The best shape of cluster for the infinite-U Hubbard model on the sodalite net at n = 1/2

Spin-½ electrons move on an infinite three-dimensional lattice with sites A, B, C, D, E and F in each cell, and the operators c are projected so that no site is doubly occupied. Each cell's bonds, with the far end's cell offset in brackets, are A–B, A–C, B–D, C–E, D–F, E–F, A–E(1,0,0), B–F(1,0,0), C–B(0,1,0), E–D(0,1,0), D–A(0,0,1), F–C(0,0,1). Each site has four bonds.

  H = −Σ_bonds t T_ij,

with T_ij = Σ_σ (c†_iσ c_jσ + h.c.) and n_i = n_i↑ + n_i↓. Here t = 1. There are n = 1/2 electrons per site, or 3 per cell, and e is the ground-state energy per site.

Which of these clusters of six sites gives the highest lower bound on e? Sites are named by position, so B100 is site B of cell (1,0,0).
  (a) A000 B000 C000 D000 E000 D010
  (b) A000 B000 C000 D000 E000 F100
  (c) A000 C000 A010 B010 D010 F110
  (d) A000 B000 C000 E000 B010 E100
  (e) A000 B000 C100 E100 F100 B110
  (f) A000 B000 C000 E100 F100 C101
  (g) A000 B000 C000 D000 E100 F100
  (h) A000 B000 C100 E100 F100 D110
  (i) A000 B000 C000 D000 E000 F000

Bounds are rounded outwards (lower ones down, upper ones up). Gaps come from the printed numbers.

Averaging a ground state over the lattice's symmetries keeps its energy and gives equivalent terms equal means. All sites are equivalent. So if a cluster operator h has the same total coefficient, for each type of term, as one cell of H − μ Σ n_i, then 6e − 3μ = ⟨h⟩, which is at least the lowest level λ of h over all sectors of particle number and Sᶻ. Each bound has its own best μ, and a cluster's means refer to a mixture of the lowest states of h with the right density. A cell has twelve bonds, so with the sites numbered as listed, equal weights are:
cluster | bonds | shape | weight of a bond | of a site
(a) | 12 13 24 35 56 | path | 12/5 | 1
(b) | 12 13 24 26 35 | tree | 12/5 | 1
(c) | 12 24 34 45 46 | tree | 12/5 | 1
(d) | 12 13 16 34 35 | tree | 12/5 | 1
(e) | 12 14 25 34 36 45 | 4-ring, two dangling sites | 2 | 1
(f) | 12 13 14 25 45 56 | 4-ring, two dangling sites | 2 | 1
(g) | 12 13 15 24 26 56 | 4-ring, two dangling sites | 2 | 1
(h) | 12 14 25 34 45 46 | 4-ring, two dangling sites | 2 | 1
(i) | 12 13 24 35 46 56 | 6-ring | 2 | 1

Upper bounds come from trial states. Uncorrelated sites, filled at random, have energy 0. A Fermi sea with one fixed spin direction on each site (a net spin of 0.25 per site) gives e ≤ −0.8274. Separate rods holding 7/9 of the bonds, in matrix-product states of bond dimension 50, give e ≤ −0.7523. A gap is the distance from a lower bound to −0.8274, relative to the energy 0.8274 gained over the uncorrelated sites.

Each bound is at its best μ. N lists the particle numbers in one optimal mixture, with uncertified probabilities.
cluster | equal weights | optimized weights | gap | N | seconds
(a) | −1.3976 | −1.3334 | 61% | 3 | <0.1
(b) | −1.3226 | −1.2735 | 54% | 2 (0.033), 3 (0.933), 4 (0.034) | 0.1
(c) | −1.2784 | −1.1690 | 41% | 3 | 0.1
(d) | −1.2477 | −1.2167 | 47% | 3 | <0.1
(e) | −1.3469 | −1.2423 | 50% | 2 (0.03), 3 (0.94), 4 (0.03) | 0.1
(f) | −1.2360 | −1.2288 | 49% | 3 | <0.1
(g) | −1.2601 | −1.1983 | 45% | 3 | 0.1
(h) | −1.1928 | −1.1545 | 40% | 3 | <0.1
(i) | −1.3334 | −1.3334 | 61% | 3 | <0.1

Cluster (h) is best either way. Reweighting helps (c) most, by 0.1094.

The weights of (c), at μ = 0.44, round to
  h = −0.22 T_12 − 3.26 T_24 − 8.52(T_34 + T_45 + T_46)/3 + 0.1 n_1 − 0.29 n_2 − 1.91(n_3 + n_5 + n_6)/3 − 0.54 n_4.
With 0, 1, 2, … electrons the lowest levels are about 0.00, −6.44, −8.322, −8.335, −8.322, −8.01, −2.64. The proved minimum gives e ≥ [−8.3350 + 0.44 × 3]/6 ≥ −1.1692. A separate certificate, not shown, has less rounded coefficients, and its own minimum over all particle numbers gives −1.1690.

For (h), at μ = 0.08, h is the sum over rows of the coefficient times the average of the operators.
operators | equal share | mean at equal shares (uncertified) | optimized coefficient, rounded
T_ij, total −12:
  T_12, T_25 | 1/3 | 0.68 | −1.38
  T_14, T_45 | 1/3 | 0.52 | −5.72
  T_34, T_46 | 1/3 | 0.59 | −4.9
n_i, total −0.48:
  n_1, n_5 | 1/3 | 0.52 | −0.34
  n_2 | 1/6 | 0.51 | 0.26
  n_3, n_6 | 1/3 | 0.48 | −0.27
  n_4 | 1/6 | 0.50 | −0.13
The levels are about 0.00, −5.52, −7.138, −7.166, −6.85, −5.72, −0.48. The proved minimum gives e ≥ [−7.1665 + 0.08 × 3]/6 ≥ −1.1545. Equal weights let ⟨T_12⟩ exceed ⟨T_14⟩ by 0.16, and the optimum brings both to about 0.58.

Two shapes can share H, each adding its own λ. Pairing (h) with (a), (b), (c), (d), (e), (f), (g) or (i) gains nothing at this precision.

Result: −1.1545 ≤ e ≤ −0.8274, a gap of 40%. The lower bound comes from cluster (h), as worked above.